Free energy of the spin-½ Kitaev–Heisenberg model on the hyperoctagon lattice at T = 8

The infinite hyperoctagon lattice has sites A, B, C and D in each cell (x,y,z). With a bare letter meaning cell 0, the bonds of type 1 are the translates of A–B and C–D(0,1,0); those of type 2 are the translates of A–C(1,0,0) and B–D; those of type 3 are the translates of A–D(0,0,−1) and B–C. Each site has Pauli matrices X, Y, Z, and H is the sum of 3 XᵢXⱼ + YᵢYⱼ + ZᵢZⱼ over bonds of type 1, XᵢXⱼ + 3 YᵢYⱼ + ZᵢZⱼ over bonds of type 2 and XᵢXⱼ + YᵢYⱼ + 3 ZᵢZⱼ over bonds of type 3. Bound f = −T ln tr e^(−H/T) per site.

Bounds are rounded outwards (lower ones down, upper ones up). Gaps and their scale Δ come from the printed numbers, and Δ is rounded up.

Cover the lattice with copies of a tile of N sites. The product of their Gibbs states gives Nf ≤ −T ln tr e^(−H_tile/T) + ⟨cut bonds⟩ (Gibbs–Bogoliubov). For a lower bound, put bonds related by H's symmetries in one class, and divide each coupling in the tile by the share of its class that the tiles keep. H is then the mean of that tiling's symmetric images, and as f is concave in H, Nf is at least the scaled tile's free energy.

The tile 1 = A, 2 = B, 3 = C, 4 = D has these levels.
even number of ↓: −2 − √41, −√33 (×2), 2 − √17, −2 + √41, √33 (×2), 2 + √17
odd number of ↓: −2 − √41 (×2), 2 − √17 (×2), −2 + √41 (×2), 2 + √17 (×2)
The trace is 3e^(1.0504) + 2e^(0.718) + 3e^(0.265) + 3e^(−0.550) + 2e^(−0.718) + 3e^(−0.765) ≈ 20.69, and the cut bonds average zero, so f ≤ −6.0593. Scaling 1–2, 2–3, 2–4 by 2 makes the trace 3e^(2.1008) + 2e^(1.436) + 3e^(0.531) + 3e^(−1.10) + 2e^(−1.44) + 3e^(−1.53) ≈ 40.15, so f ≥ −7.3853.

These are the bounds from the most compact tiles found, with times that leave out that search.
N | bonds kept | f ≥ | f ≤ | time
4 | 3 of 6 | −7.3853 | −6.0593 | 0.02 s
8 | 7 of 12 | −7.1667 | −6.1416 | 0.05 s

Now order the sites by z, then y, then x, then letter. Give each a shield, a few earlier sites, and let h be its bonds to earlier sites. By strong subadditivity, f is at least the mean over sites of ⟨h⟩ − T[S(site and shield) − S(shield)]. Each term alone is at least −T ln λmax(R), where R is e^(−h/T) traced over the site.
A has the earlier neighbour D(0,0,−1), and R = 2.188. Its shield then grows by C(0,−1,0), A(−1,0,0), C(1,−1,0).
B has the earlier neighbour A, and R = 2.188. Its shield then grows by C(0,−1,0), A(−1,0,0), D(0,1,−1).
C has the earlier neighbours B, A(−1,0,0), and R has eigenvalues 2.116, 2.425 (×2), 2.568. Its shield then grows by D(0,1,−1), D(−1,1,−1).
D has the earlier neighbours B, C(0,−1,0), and R has eigenvalues 2.116, 2.425 (×2), 2.568. Its shield then grows by D(−1,0,0), D(−1,−1,0).
So −2 ln(2.188 × 2.188 × 2.568 × 2.568) gives f ≥ −6.91. The Markov entropy decomposition instead minimizes that mean over density matrices that agree wherever their images under H's symmetries overlap, with shields grown to k sites. Its gap to the best tiling's f ≤ −6.1416 is given relative to Δ = 1.06, the most that the best lower bound lets f lie below −T ln 2.
k | unknown averages | f ≥ | gap/Δ | time
1 | 4 | −6.6847 | 51% | 0.2 s
2 | 10 | −6.6141 | 45% | 0.1 s
3 | 101 | −6.6051 | 44% | 0.5 s
4 | 440 | −6.6050 | 44% | 2 s

These are some uncertified averages in the density matrices that attain those bounds, with a dash where none of them holds the sites.
average | k = 1 | k = 2 | k = 4
⟨XX⟩ on A, B | −0.358 | −0.362 | −0.359
⟨YY⟩ on A, B | −0.218 | −0.170 | −0.163
⟨XX⟩ on A, C(0,−1,0) | – | −0.037 | −0.015
⟨XX⟩ on D(0,0,−1), C(0,−1,0) | – | 0.074 | 0.003
⟨XX⟩ on B, C(0,−1,0) | 0.284 | 0.082 | 0.046
⟨XX⟩ on B, A(−1,0,0) | 0.220 | 0.038 | 0.018

With translations as the only lattice symmetry, k = 3 gives −6.6085. For comparison, the high-temperature series −T ln 2 − (33/4)T⁻¹ − (9/2)T⁻² + (491/8)T⁻³ is no bound. It is set beside the bounds on f here.
T | k = 3 ≥ | tiles ≤ | series
32 | −22.443 | −22.332 | −22.441
16 | −11.619 | −11.395 | −11.609
8 | −6.606 | −6.141 | −6.527
4 | −4.781 | −3.833 | −4.157
2 | −4.531 | −2.966 | 1.036